Effective mass along ∇z from the ground state's density, in a body-centred orthorhombic lattice with space group I2₁2₁2₁

In the infinite continuum, H = −∇² + (∇²√ρ)/√ρ has ground state √ρ, where

ρ = 1 + 0.25 C₁ + 0.25 C₂ − 0.7 C₃
C₁ = sin x cos y
C₂ = cos x sin z
C₃ = sin y cos z

The coordinates are the phases of the reciprocal basis vectors, in which ∇² = ∂x² + 1.5∂y² + 2∂z². For small k along ∇z the lowest band is φ|k|². Bound φ = m/m*, which is also a mean-field condensate's superfluid fraction at this density.

Bounds are rounded outwards (lower ones down, upper ones up). Percentages come from the printed numbers.

For periodic u, the state √ρ exp(iκ(z + u)) has energy κ²J, where J = ⟨ρ|∇(z + u)|²⟩ is a mean over the cell. The best u is exact to order κ², so φ = min J/2. Subdividing the cell proves 0.25 ≤ ρ ≤ 1.75, so φ ≥ 0.25. By Cauchy–Schwarz, any conserved current also gives a lower bound. A uniform one gives φ ≥ 1/⟨1/ρ⟩ ≥ 0.81, and straight streamlines (Leggett) the mean of each line's harmonic mean, φ ≥ 0.84. At fixed z, ρ averages to 1, so no u(z) improves on φ ≤ 1.

Any u has a residual r = ∇·ρ∇(z + u), and correcting it would lower J by exactly ⟨r (−∇·ρ∇)⁻¹ r⟩. Replacing ρ there by its extremes puts the minimum between J − R/0.25 and J − R/1.75, where R = ⟨r (−∇²)⁻¹ r⟩. These nine waves are needed, with −∇²f = tf:

wave | t | mean square
f₁ = cos x cos z | 3 | 1/4
f₂ = sin y sin z | 3.5 | 1/4
f₃ = cos x sin y | 2.5 | 1/4
f₄ = sin 2x cos y cos z | 7.5 | 1/8
f₅ = sin 2z | 8 | 1/2
f₆ = sin x sin 2y sin z | 9 | 1/8
f₇ = cos x sin y cos 2z | 10.5 | 1/8
f₈ = cos 2x sin 2z | 12 | 1/4
f₉ = cos 2y sin 2z | 14 | 1/4

∇z·∇C₁ = 0, ∇z·∇C₂ = 2 f₁ and ∇z·∇C₃ = −2 f₂. So u = 0 has r = 0.5 f₁ + 1.4 f₂ and R = 0.5²×(1/4)/3 + 1.4²×(1/4)/3.5 ≈ 0.1608, giving 0.678 ≤ φ ≤ 0.955, which gains nothing from below. Next vary u in f₁ and f₂.

−∇·(C₁∇f₁) = 2 f₄
−∇·(C₂∇f₁) = f₅ + (3/2) f₈
−∇·(C₃∇f₁) = (1/2) f₃ + (5/2) f₇
−∇·(C₁∇f₂) = (5/2) f₆
−∇·(C₂∇f₂) = (3/4) f₃ − (11/4) f₇
−∇·(C₃∇f₂) = f₅ − (7/4) f₉

With coefficients c₁ and c₂, J = 2 − 0.25 c₁ − 0.7 c₂ + 0.75 c₁² + 0.875 c₂². Near its minimum, u = 0.17 f₁ + 0.4 f₂ has J ≈ 1.8392 and
r = −0.01 f₁ − 0.0155 f₃ − 0.085 f₄ + 0.2375 f₅ − 0.25 f₆ + 0.5725 f₇ − 0.06375 f₈ − 0.49 f₉.
Then R ≈ 0.01282 (its largest parts being 33% from f₉, 30% from f₇ and 27% from f₅), so 0.893 ≤ φ ≤ 0.916. The best u has the symmetry of ∇z·∇ρ, and all such waves up to a cutoff give:

symmetrized waves in u | J/2 ≤ | φ ≥ | φ ≤ | width/(1 − φ) | time
3 with t ≤ 3.5 | 0.920 | 0.894 | 0.916 | 25% | 1 ms
8 with t ≤ 9 | 0.918 | 0.899 | 0.915 | 18% | 1 ms
19 with t ≤ 17 | 0.9126 | 0.9094 | 0.9122 | 3.2% | 2 ms
43 with t ≤ 27 | 0.91177 | 0.91104 | 0.91167 | 0.71% | 2 ms
95 with t ≤ 46.5 | 0.911537 | 0.911453 | 0.911525 | 0.081% | 6 ms
210 with t ≤ 78.5 | 0.9115085 | 0.9115008 | 0.9115074 | 0.0075% | 5 ms
470 with t ≤ 132 | 0.91150577 | 0.91150543 | 0.91150572 | 0.00033% | 15 ms

So 1.09708581 ≤ m*/m ≤ 1.09708617. Second order in ρ − 1 gives 1 − 0.1608/2, which is provably too high, by about 9.1% of 1 − φ. Along ∇x, φ lies in [0.9876, 0.9877], so that direction is lighter. Along ∇y, φ lies in [0.9325, 0.9326], so that direction is lighter.

Changing the modulation gives:

ρ | second order | certified φ
1 + 0.125 C₁ + 0.125 C₂ − 0.35 C₃ | 0.9799 | [0.9794, 0.9795]
1 + 0.25 C₂ − 0.7 C₃ | 0.9196 | [0.9122, 0.9123]
1 + 0.25 C₁ − 0.7 C₃ | 0.9300 | [0.9237, 0.9238]
1 + 0.25 C₁ + 0.25 C₂ | 0.9896 | [0.9894, 0.9895]